Cluster expansion of a lattice gas on the lattice of A15 chains: how to share the energy among clusters

The infinite lattice of A15 chains has sites (0,2,−1), (2,−1,0), (2,1,0), (0,2,1), (−1,0,2), (1,0,2), repeated with periods (4,0,0), (0,4,0) and (0,0,4), with metric R² = x² + y² + z². Each site has an occupation n = 0 or 1, and H = Σ V nᵢnⱼ + Σ W nᵢnⱼnₖ − Σ μ nᵢ, counting each pair once, with couplings labelled by symmetry class. W acts on every image of the triangle (2,−1,0), (2,1,0), (1,0,2) (4 per site).

class | R² | example | pairs per site
1 | 4 | (2,−1,0) to (2,1,0) | 1
2 | 6 | (2,1,0) to (0,2,1) | 4
3 | 14 | (−2,1,0) to (1,0,2) | 8

Bound the ground-state energy per site, E₀, for (V₁, V₂, V₃, W, μ) = (8, 3, −2, 2, 16), (20, −7, 6, −4, 18) and (5, 3, −1, −1, 2).

With spatial averages θ = ⟨n⟩, P = ⟨nᵢnⱼ⟩ and T = ⟨nᵢnⱼnₖ⟩, the energy per site is E = V₁P₁ + 4V₂P₂ + 8V₃P₃ + 4WT − μθ. If a cluster's energy ε averages to E over its symmetry images, then E₀ ≥ min ε. Equal shares divide each coefficient by the number of such terms in the cluster. Optimized shares, from a linear program, move weight between terms that are congruent under the lattice's symmetries. Consistent marginals also allow differences of congruent products that are not in H, which average to zero too. Every bound is checked exactly on all states. The clusters need not be nested, and a site's letter also stands for its value.

sites | cluster | terms in θ, P₁, P₂, P₃, T | states up to symmetry
4 | a (2,−1,0), b (2,1,0), c (−1,0,2), d (1,0,2) | 4, 2, 2, 2, 1 | 12
6 | a (0,2,−1), b (2,−1,0), c (2,1,0), d (0,2,1), e (−1,0,2), f (1,0,2) | 6, 3, 6, 6, 3 | 24
8 | a (1,0,−2), b (3,0,−2), c (2,−3,0), d (2,−1,0), e (2,1,0), f (2,3,0), g (1,0,2), k (3,0,2) | 8, 5, 8, 8, 8 | 70
12 | a (−1,0,−2), b (1,0,−2), c (0,−2,−1), d (0,2,−1), e (−2,−1,0), f (2,−1,0), g (−2,1,0), k (2,1,0), l (0,−2,1), m (0,2,1), o (−1,0,2), p (1,0,2) | 12, 6, 24, 24, 12 | 220
13 | a (1,0,−2), b (3,0,−2), c (0,2,−1), d (4,2,−1), e (2,−3,0), f (2,−1,0), g (2,1,0), k (2,3,0), l (2,5,0), m (0,2,1), o (4,2,1), p (1,0,2), r (3,0,2) | 13, 8, 20, 24, 16 | 1256

The 6-site cluster can be checked by hand. The table below lists its states up to symmetry, with their sums of the terms in θ, P₁, P₂, P₃, T, and their energies.
For (8, 3, −2, 2, 16), equal shares for (θ, P₁, P₂, P₃, T) are (−8/3, 8/3, 2, −8/3, 8/3), which gives ε₁ ≥ −50/3. Adding −4(c + d + f) + 4(a + b + e) + (22/21)(cd + cf + df) − (22/21)(ac + bf + de) + (8/7)(adf + bcd + cef) − (8/7)(abc + ade + bef), which averages to 0, gives ε₁′ ≥ −76/7.
For (20, −7, 6, −4, 18), equal shares are (−3, 20/3, −14/3, 8, −16/3), which gives ε₂ ≥ −23. Adding 7(c + d + f) − 7(a + b + e) − (2/3)(cd + cf + df) + (2/3)(ac + bf + de) − 2(af + bd + ce) + 2(ab + ae + be) + (2/3)(adf + bcd + cef) − (2/3)(abc + ade + bef), which averages to 0, gives ε₂′ ≥ −10.
For (5, 3, −1, −1, 2), equal shares are (−1/3, 5/3, 2, −4/3, −4/3), which gives ε₃ ≥ −5. Adding −(29/21)(c + d + f) + (29/21)(a + b + e) + (2/7)(af + bd + ce) − (2/7)(ab + ae + be), which averages to 0, gives ε₃′ ≥ −12/7.

abcdef | sums of its terms | 3ε₁ | 21ε₁′ | 3ε₂ | 3ε₂′ | 3ε₃ | 21ε₃′
000000 | 0, 0, 0, 0, 0 | 0 | 0 | 0 | 0 | 0 | 0
000001 | 1, 0, 0, 0, 0 | −8 | −140 | −9 | 12 | −1 | −36
000010 | 1, 0, 0, 0, 0 | −8 | 28 | −9 | −30 | −1 | 22
000011 | 2, 1, 0, 0, 0 | −8 | −56 | 2 | 2 | 3 | 21
000101 | 2, 0, 1, 0, 0 | −10 | −216 | −32 | 8 | 4 | −30
000110 | 2, 0, 1, 0, 0 | −10 | −92 | −32 | −30 | 4 | 28
000111 | 3, 1, 2, 0, 1 | 4 | −56 | −51 | −30 | 10 | 41
001010 | 2, 0, 0, 1, 0 | −24 | −168 | 6 | 0 | −6 | −36
001011 | 3, 1, 1, 1, 0 | −18 | −164 | 3 | 18 | 4 | 5
001101 | 3, 0, 3, 0, 0 | −6 | −228 | −69 | −12 | 15 | 18
001110 | 3, 0, 2, 1, 0 | −20 | −224 | −31 | −16 | 5 | 12
001111 | 4, 1, 4, 1, 1 | 0 | −100 | −64 | −30 | 17 | 67
010010 | 2, 0, 0, 1, 0 | −24 | 0 | 6 | −30 | −6 | 10
010011 | 3, 1, 1, 1, 0 | −18 | −88 | 3 | −12 | 4 | 51
010110 | 3, 0, 1, 2, 0 | −34 | −176 | 7 | −12 | −5 | −6
010111 | 4, 1, 3, 2, 1 | −14 | −144 | −26 | −26 | 7 | 49
011010 | 3, 1, 0, 2, 0 | −32 | −140 | 41 | 20 | −6 | −13
011011 | 4, 2, 2, 2, 1 | −12 | −84 | 8 | 8 | 6 | 42
011110 | 4, 1, 2, 3, 0 | −36 | −228 | 28 | 24 | 1 | 13
011111 | 5, 2, 5, 3, 2 | −2 | −52 | −35 | −20 | 15 | 82
110010 | 3, 0, 0, 3, 0 | −48 | −84 | 45 | 0 | −15 | −36
110011 | 4, 1, 1, 4, 0 | −50 | −228 | 66 | 36 | −9 | −17
110111 | 5, 2, 3, 5, 1 | −38 | −228 | 57 | 42 | −1 | 16
111111 | 6, 3, 6, 6, 3 | −12 | −84 | 18 | 18 | 9 | 63

For (8, 3, −2, 2, 16), take vacancies only at (−1,0,−2), (2,−1,0), (0,2,1), (5,0,2), (0,−2,3), (2,1,4), with periods (4,4,4), (4,−4,4), (−4,4,4) (24-site cell, space group I-43d). Its moments (θ, P₁, P₂, P₃, T) are (3/4, 1/2, 1/2, 5/8, 1/4), so E₀ ≤ −10. The table gives a lowest state of each cluster under equal shares, and its lower bounds. Gaps, in brackets, are relative to the ordering energy (a uniformly random configuration’s energy minus this one’s), −6 + 10 = 4. An entry “same” repeats the bound to its left.

sites | lowest state | equal | optimized | marginals
4 | 1110 | −24 (350%) | −12 (50%) | same
6 | 110011 | −50/3 (167%) | −11 (25%) | −76/7 (21%)
8 | 11100111 | −124/5 (370%) | −21/2 (13%) | same
12 | 010111101101 | −65/6 (21%) | same | same
13 | 1111100011111 | −3232/195 (164%) | −10 | same

So E₀ = −10. On 4 sites equal shares pick 1110, which, averaged over the cluster's symmetries, gives ⟨c⟩ = 1 but ⟨d⟩ = 0, although these are congruent. On 6 sites optimized shares still allow 000101 (1/4), 011110 (1/2) and 110011 (1/4), which give ⟨abc⟩ = 1/12 but ⟨adf⟩ = 1/6.

For (20, −7, 6, −4, 18), take particles only where y + z ≡ 1, 3 mod 8 (12-site cell, space group P4₂/mcm). Its moments are (1/3, 1/6, 1/6, 0, 1/6), so E₀ ≤ −10. Gaps, in brackets, are relative to the ordering energy, −1 + 10 = 9.

sites | lowest state | equal | optimized | marginals
4 | 1101 | −95/2 (417%) | −25/2 (28%) | same
6 | 001101 | −23 (144%) | −61/6 (1.9%) | −10
8 | 11011011 | −91/2 (394%) | −25/2 (28%) | same
12 | 000000001111 | −10 | same | same
13 | 0011101101100 | −2781/130 (127%) | −12 (22%) | same

So E₀ = −10. On 4 sites equal shares pick 1101, which gives ⟨ab⟩ = 1 but ⟨cd⟩ = 0.

For (5, 3, −1, −1, 2), take particles only at (1,0,−2), (−2,−1,0), (2,5,0), (0,2,1), (3,0,2), (0,−2,3), with periods (4,4,4), (4,−4,4), (−4,4,4) (24-site cell, space group I-43d). Its moments are (1/4, 0, 0, 1/8, 0), so E₀ ≤ −3/2. Gaps, in brackets, are relative to the ordering energy, 3/4 + 3/2 = 9/4. Consistent marginals gain nothing over optimized shares on these clusters.

sites | lowest state | equal | optimized
4 | 1110 | −7 (244%) | −2 (22%)
6 | 110010 | −5 (156%) | −12/7 (9.5%)
8 | 11100111 | −15/2 (267%) | −3/2
12 | 000101000010 | −3/2 | same
13 | 0110100010110 | −140/39 (93%) | −3/2

So E₀ = −3/2.

The linear programs for the two largest clusters took 0.09 s on 12 sites and 0.6 s on 13 sites.